Counting the bound states of a double Gaussian well

In the continuum in three dimensions, H = −∇² + V(r) (ħ = 1, mass ½), with V(r) = −50e^(−r²) + 100e^(−4r²). For E = 0 and −7, limit the number N(ℓ) of levels below E with angular momentum ℓ, and the total Σ(2ℓ + 1)N(ℓ).

Limits and their constants are rounded outwards to the digits shown (lower ones down, upper ones up), before being turned into whole counts. The tables' limits and the percentages come from the printed numbers.

In t = ln r, N(ℓ) counts the levels of −d²/dt² − q below −λ², where λ = ℓ + ½ and q = r²(E − V). At E = 0, q = 50r²(1 − 2e^(−3r²))e^(−r²), which peaks at r ≈ 1.1 and vanishes at 0.481. As q ≤ 17.09 ≤ 4.5², only ℓ ≤ 3 can count (Hardy). Each nodal interval needs its own share of ∫q₊^p dt, where q₊ = max(q, 0) (Bargmann for p = 1, otherwise Glaser–Martin–Grosse–Thirring):
∫q₊ dt ≈ 14.882, times 1/2, gives N ≤ 7.441/λ
∫q₊² dt ≈ 187.11, times 3/16, gives N ≤ 35.09/λ³
∫q₊⁴ dt ≈ 39327, times 945/8192, gives N ≤ 4537/λ⁷
Solvable wells in t, with y ∝ r^b, give both limits. Pöschl and Teller's c + Ay/(1 + y)² has ⌈(√(A + b²/4) − 2√(λ² − c))/b − ½⌉ levels. A negative count means none. Interval arithmetic proves:
(a) Aimed at ℓ = 2, y = (r/1.1)³ allows q ≥ −10.11 + 108y/(1 + y)², so N ≥ ⌈3.000 − 2√(λ² + 10.11)/3⌉.
(b) Aimed at ℓ = 0, y = (r/1.1)⁴ allows q ≥ −2.98 + 80y/(1 + y)², so N ≥ ⌈1.791 − √(λ² + 2.98)/2⌉.
(c) Aimed at ℓ = 0, y = (r/1.1)⁴ allows q ≤ 72y/(1 + y)², so N ≤ ⌈1.680 − λ/2⌉.
The table has the three integral limits that depend on λ, which are to be rounded down, and the lettered ones, which are to be rounded up. Then come the range that all the limits prove, and the true N from a validated node count.
ℓ | p=1 | p=2 | p=4 | (a) | (b) | (c) | proved | N
0 | 14.9 | 281 | 581000 | 0.85 | 0.89 | 1.43 | 1–2 | 2
1 | 4.97 | 10.4 | 266 | 0.65 | 0.64 | 0.93 | 1 | 1
2 | 2.98 | 2.25 | 7.44 | 0.30 | 0.27 | 0.43 | 1 | 1
3 | 2.13 | 0.82 | 0.71 | −0.16 | −0.17 | −0.07 | 0 | 0
The total, 10, is bracketed by 1 + 3 + 5 = 9 and 2 + 3 + 5 = 10. For ℓ ≤ 3, Bargmann alone allows 50, and all the integrals 36. Numerically, as λ rises from ½, N drops at λ ≈ 0.74 and 3.23. These have Σλ ≈ 3.97 and Σλ³ ≈ 34.10, which are 53% and 97% of their Lieb–Thirring limits, 7.441 and 35.09.

At E = −7, q = r²(−7 + 50e^(−r²) − 100e^(−4r²)), which peaks at r ≈ 0.98 and vanishes at 0.549 and 1.40. As q ≤ 9.6 ≤ 3.5², only ℓ ≤ 2 can count. The integrals are about 5.4290, 40.203 and 2740.8, so N ≤ 2.715/λ, 7.539/λ³ and 316.2/λ⁷.
Morse's c + A(2y − y²) has ⌈(√A − √(λ² − c))/|b| − ½⌉ levels.
(a) Aimed at ℓ = 0, y = r/0.98 allows q ≥ −42.18 + 51(2y − y²), so N ≥ ⌈6.641 − √(λ² + 42.18)⌉.
(b) Aimed at ℓ = 2, y = (r/0.96)⁶ allows q ≤ 0.16 + 40y/(1 + y)², so N ≤ ⌈2/3 − √(λ² − 0.16)/3⌉.
(c) Aimed at ℓ = 0, y = (r/0.94)⁸ allows q ≤ 0.08 + 64y/(1 + y)², so N ≤ ⌈0.619 − √(λ² − 0.08)/4⌉.
ℓ | p=1 | p=2 | p=4 | (a) | (b) | (c) | proved | N
0 | 5.43 | 60.4 | 40500 | 0.12 | 0.57 | 0.52 | 1 | 1
1 | 1.81 | 2.24 | 18.6 | −0.03 | 0.19 | 0.26 | 0–1 | 1
2 | 1.09 | 0.49 | 0.52 | −0.32 | −0.15 | −0.001 | 0 | 0
The total, 4, is bracketed by 1 and 1 + 3 = 4.